The scattering length of the tail 1/r⁴ − 1/r⁸ outside a hard core in the s wave, bounded by its Born series

In the continuum in three dimensions, H = −∇² + g v(r) (ħ = 1, mass ½), with v(r) = 1/r⁴ − 1/r⁸ outside a hard core at r = 1, where the wavefunction vanishes. At zero energy and ℓ = 0 the radial function R approaches 1 − a/r. How tightly do N Born terms confine a at g = 15 and g = −10.1, and what changes with v divided by r²?

Bounds are rounded outwards (lower ones down, upper ones up), as is the limit on the eigenvalues x, but coefficients in formulas go to the nearest. Percentages, except shares of μ, come from the printed numbers.

Expand r R = Σ(−g)ⁿfₙ from the free solution f₀ = r − 1. Later orders are bounded and solve −fₙ₊₁″ = v fₙ with fₙ₊₁(1) = 0. Then a = 1 + m₀g − m₁g² + m₂g³ − …, with mₙ = fₙ₊₁(∞).

v f₀ = 1/r³ − 1/r⁴ − 1/r⁷ + 1/r⁸
f₁ = 34/105 − 1/(2r) + 1/(6r²) + 1/(30r⁵) − 1/(42r⁶)
m₀ = 34/105 ≈ 0.3238095
v f₁ = 34/(105r⁴) − 1/(2r⁵) + 1/(6r⁶) − 34/(105r⁸) + 8/(15r⁹) − 4/(21r¹⁰) − 1/(30r¹³) + 1/(42r¹⁴)
f₂ = 37277/1891890 − 17/(315r²) + 1/(24r³) − 1/(120r⁴) + 17/(2205r⁶) − 1/(105r⁷) + 1/(378r⁸) + 1/(3960r¹¹) − 1/(6552r¹²)
m₁ = 37277/1891890 ≈ 0.01970358
m₂ ≈ 0.001685115, m₃ ≈ 0.0001505577, m₄ ≈ 0.00001356566, m₅ ≈ 1.224535×10⁻⁶, m₆ ≈ 1.105809×10⁻⁷

These are moments of a positive measure μ on the eigenvalues x of the Birman–Schwinger kernel K = √v (−∇²)⁻¹ √v, and a − 1 = ∫ g dμ/(1 + gx). Here Tr K = 1/7 ≈ 0.14286 and Tr K² = 1501/171990 ≈ 0.0087273, which exceeds each x², so 0 < x < 1/10.7. For g > −10.7, Jensen's inequality for dμ shows that 1 + (34g/105)/(1 + 37277g/612612) is below a for repulsion and above it for attraction. For x dμ it gives a ≤ 1 + 34g/105 − (37277g²/1891890)/(1 + 0.0855233g). For (1 − 10.7x)dμ, whose mean is (m₁ − 10.7m₂)/(m₀ − 10.7m₁) ≈ 0.0148064, it gives a ≥ 1 + 0.134250g/(1 + 0.0148064g) + 0.189559g/(1 + 10g/107). With m₀m₂ − m₁² ≈ 0.00015743, m₀m₃ − m₁m₂ ≈ 0.000015549 and m₁m₃ − m₂² ≈ 1.2691×10⁻⁷, the two-point Gauss rule sharpens the first formula to 1 + (34g/105 + 0.0122797g²)/(1 + 0.0987720g + 0.000806174g²). Decimals are shown rounded, while these formulas, the Born sums and the bounds use unrounded ones. The tables use such rules for N moments, fixing nodes at the ends of the range as needed (Radau, Lobatto), and gaps are relative to a − 1 as found by direct integration.

At g = 15 the series diverges, its radius being below m₁/m₂ ≈ 11.69:
N | Born sum | lower | upper | gap
1 | 5.857 | 3.02 | 5.86 | 99%
2 | 1.424 | 3.53 | 4.02 | 17%
3 | 7.111 | 3.831 | 3.916 | 3.0%
4 | −0.5109 | 3.8614 | 3.880 | 0.65%
5 | 9.791 | 3.8640 | 3.86666 | 0.093%
6 | −4.158 | 3.866287 | 3.86649 | 0.0071%
7 | 14.74 | 3.866296 | 3.86630777 | 0.00041%
Direct integration (uncertified) gives 3.86630695, so the upper bound has 74% of the slack at N = 4.

At g = −10.1 the sector has no bound state, since 10.1 < 10.7:
N | Born sum | lower | upper | gap
1 | −2.270 | −57.4 | −2.2 | 222%
2 | −4.280 | −38.2 | −7.4 | 124%
3 | −6.017 | −34.8 | −17.0 | 72%
4 | −7.583 | −33.0 | −22.83 | 41%
5 | −9.009 | −29.3 | −23.742 | 22%
6 | −10.31 | −24.70 | −23.8065 | 3.6%
7 | −11.49 | −23.857 | −23.80952 | 0.19%
Direct integration (uncertified) gives −23.80963, so the four-term sum misses by 65% and the Gauss rule by 3.9%.

With v divided by r²:
v f₀ = 1/r⁵ − 1/r⁶ − 1/r⁹ + 1/r¹⁰
f₁ = 37/1260 − 1/(12r³) + 1/(20r⁴) + 1/(56r⁷) − 1/(72r⁸)
m₀ = 37/1260 ≈ 0.02936508
m₁ = 662131/1102701600, m₂ ≈ 0.00001437072, m₃ ≈ 3.511281×10⁻⁷
Now Tr K = 13/360 ≈ 0.036111 and Tr K² = 2263/3580200 ≈ 0.00063209, so 0 < x < 1/39. For g > −39, 1 + 0.00806209g/(1 + 0.00672680g) + 0.0213030g/(1 + g/39) ≤ a ≤ 1 + 37g/1260 − 0.000600463g²/(1 + 0.0239327g). At g = 15 that is 1.34062 ≤ a ≤ 1.34107, around the integrated 1.3408768, a gap of 0.13% instead of 3.0%. The Gauss rule 1 + (37g/1260 + 0.000203336g²)/(1 + 0.0273726g + 0.0000703390g²) gives a ≥ 1.3408732. Numerically, the largest x is 1/40.75 instead of 1/11.07, and its share of μ 81% instead of 63%.